Lower bounds from smaller clusters, for t t p̄ p̄

Four point charges move in continuous three-dimensional space, with H = Σ pᵢ²/2mᵢ + Σᵢ<ⱼ qᵢqⱼ/rᵢⱼ and ħ = 1. Particles 1 to 4 are t, t, p̄, p̄, with charges +1, +1, −1, −1 and masses 26.58, 26.58, 8.88, 8.88 in muon masses, so that energies are in muonic hartree. Only Coulomb forces act, and nothing decays. E is the bottom of the spectrum, at zero total momentum, with identical particles symmetric in space. Labels such as 13 name groups of particles. Bound E by splitting H.

Bounds are rounded outwards (lower ones down, upper ones up). Gaps, and percentages of them, come from the printed numbers.

If H is split into pieces, E is at least the sum of their ground energies. An attraction −g/r with kinetic energy νk²/2, where the momentum k is conjugate to the separation, has the ground energy −g²/(2ν). An isolated pair has ν = 1/mᵢ + 1/mⱼ:
attracting pairs | g | ν | energy alone
13, 14, 23, 24 | 1 | 1/26.58 + 1/8.88 | −3.328

Drop the repulsions (12, 34) and divide each particle's kinetic energy equally among its attractions. Rounded down, the pairs get ν₁₃ = ν₁₄ = ν₂₃ = ν₂₄ = 0.07511, so E ≥ −½[4 × 1/0.07511] ≥ −26.628. Tuning the shares was found to gain under 1%.

At zero total momentum p₁ can be eliminated, and any combination Σcₙpₙ with cⱼ − cᵢ = 1 (and c₁ = 0) is conjugate to the separation of i and j. A semidefinite program picks
k₁₃ = 0.423p₂ + p₃ + 0.268p₄, ν₁₃ = 0.105
k₁₄ = 0.423p₂ + 0.268p₃ + p₄, ν₁₄ = 0.105
k₂₃ = −0.423p₂ + 0.577p₃ − 0.155p₄, ν₂₃ = 0.105
k₂₄ = −0.423p₂ − 0.155p₃ + 0.577p₄, ν₂₄ = 0.105
To three decimals, Σνk² is 0.075p₂² + 0.15p₃² + 0.15p₄² + 0.075p₂·p₃ + 0.075p₂·p₄ + 0.075p₃·p₄, and twice the kinetic energy is 0.075p₂² + 0.15p₃² + 0.15p₄² + 0.075p₂·p₃ + 0.075p₂·p₄ + 0.075p₃·p₄. Unrounded, the latter minus the former is positive semidefinite. So E ≥ −½[4 × 1/0.105] ≥ −19.048.

A triple can also keep part of a repulsion. Each takes a positive part of the kinetic form, which fixes its three ν (rounded here, with their shares of the isolated values; the rest of each is spent in triples that lack that pair). Its energy is at least inf (hφ)/φ for its Hamiltonian h and any φ > 0 (Barta). Here log φ is a polynomial of 255 terms in compactified distances, and Bernstein expansions verify the infimum. With optimized shares:
134 (and likewise 234): potential −0.44/r₁₃ − 0.44/r₁₄ + 0.5/r₃₄, with ν₁₃ = 0.05502 (37%), ν₁₄ = 0.05502 (37%), ν₃₄ = 0.01173 (5.2%). Its pair 13 alone would have −1.759, and the triple is above −1.7787.
123 (and likewise 124): potential −0.56/r₁₃ − 0.56/r₂₃ + 0.5/r₁₂, with ν₁₃ = 0.08870 (59%), ν₂₃ = 0.08870 (59%), ν₁₂ = 0.00422 (5.6%). Its pair 13 alone would have −1.768, and the triple is above −2.2118.
So E ≥ −2 × 1.7787 − 2 × 2.2118 ≥ −7.981.

Alternatively, keep all six forces. At each distance R of its nuclei, a hydrogen molecule's electrons lie above the clamped curve W(R), which includes 1/R and is bounded below separately. Let −ε(s) be the resulting lower bound on the nuclear motion sk²/2 + W, so that ε(0) = 1.1746. Let 3 and 4 play the molecule's electrons, with an inverse mass of at least a = 0.1126, and keep only the relative motion of 1 and 2, whose inverse masses, rounded down, add up to ν = 0.07524. Scaling gives s = ν/a ≥ 0.66, and E ≥ −ε/a = −1.0118/0.1126 ≥ −8.986. Better, give a share θ of the whole potential to this molecule, with a = 0.1118, and the rest to a second, of opposite charges, in which 1 and 2 play the electrons, with inverse mass b = 0.03424. What is left lets the nuclei vibrate with s = (0.07524 − 2b)/a ≥ 0.06 and (0.2252 − 2a)/b ≥ 0.046. So E ≥ −1.1066θ²/a − 1.1143(1 − θ)²/b, whose maximum, near θ = 0.767, is at least −7.590. The value ε = 1.0118 isn't set by the well, but is all that is proved about W beyond R = 170.

From above, 200 correlated Gaussians give E ≤ −6.952, in ball arithmetic. Relative to that energy:
pieces | E ≥ | gap | seconds
pairs, equal shares | −26.628 | 283% | –
pairs, mixed momenta | −19.048 | 174% | 0.03
triples | −7.981 | 15% | 52
one hydrogen molecule | −8.986 | 29% | –
two hydrogen molecules | −7.590 | 9.2% | –
Thus −7.590 ≤ E ≤ −6.952, from the row for two hydrogen molecules. Triples close 91% of the gap that pairs leave.

The rest is uncertified. The triples' own trial energies add up to −7.929, so up to about 5.1% of their gap comes from bounding them, and the rest from the splitting. With the repulsions dropped, the best triples would give about −18.3. In the Gaussian state the repulsion is 3.25 (12) and 3.06 (34), or 52% of the pairs' gap of 12.096. Each triple's mean in that state exceeds its bound. The last column is the loss, relative to |E|, of the best splitting without that triple and its copies.
triple | mean | excess, over all copies | loss without it
134 (×2) | −1.4654 | 0.6266 | 51%
123 (×2) | −2.0109 | 0.4018 | 74%

The relaxations' optimal ⟨1/r⟩, beside the Gaussian state's:
pairs | coupling | pairs' optimum | triples' optimum | Gaussians
12 | +1 | dropped | 3.2 | 3.25
13, 14, 23, 24 | −1 | 9.52 | 5.4 | 5.05
34 | +1 | dropped | 2.4 | 3.06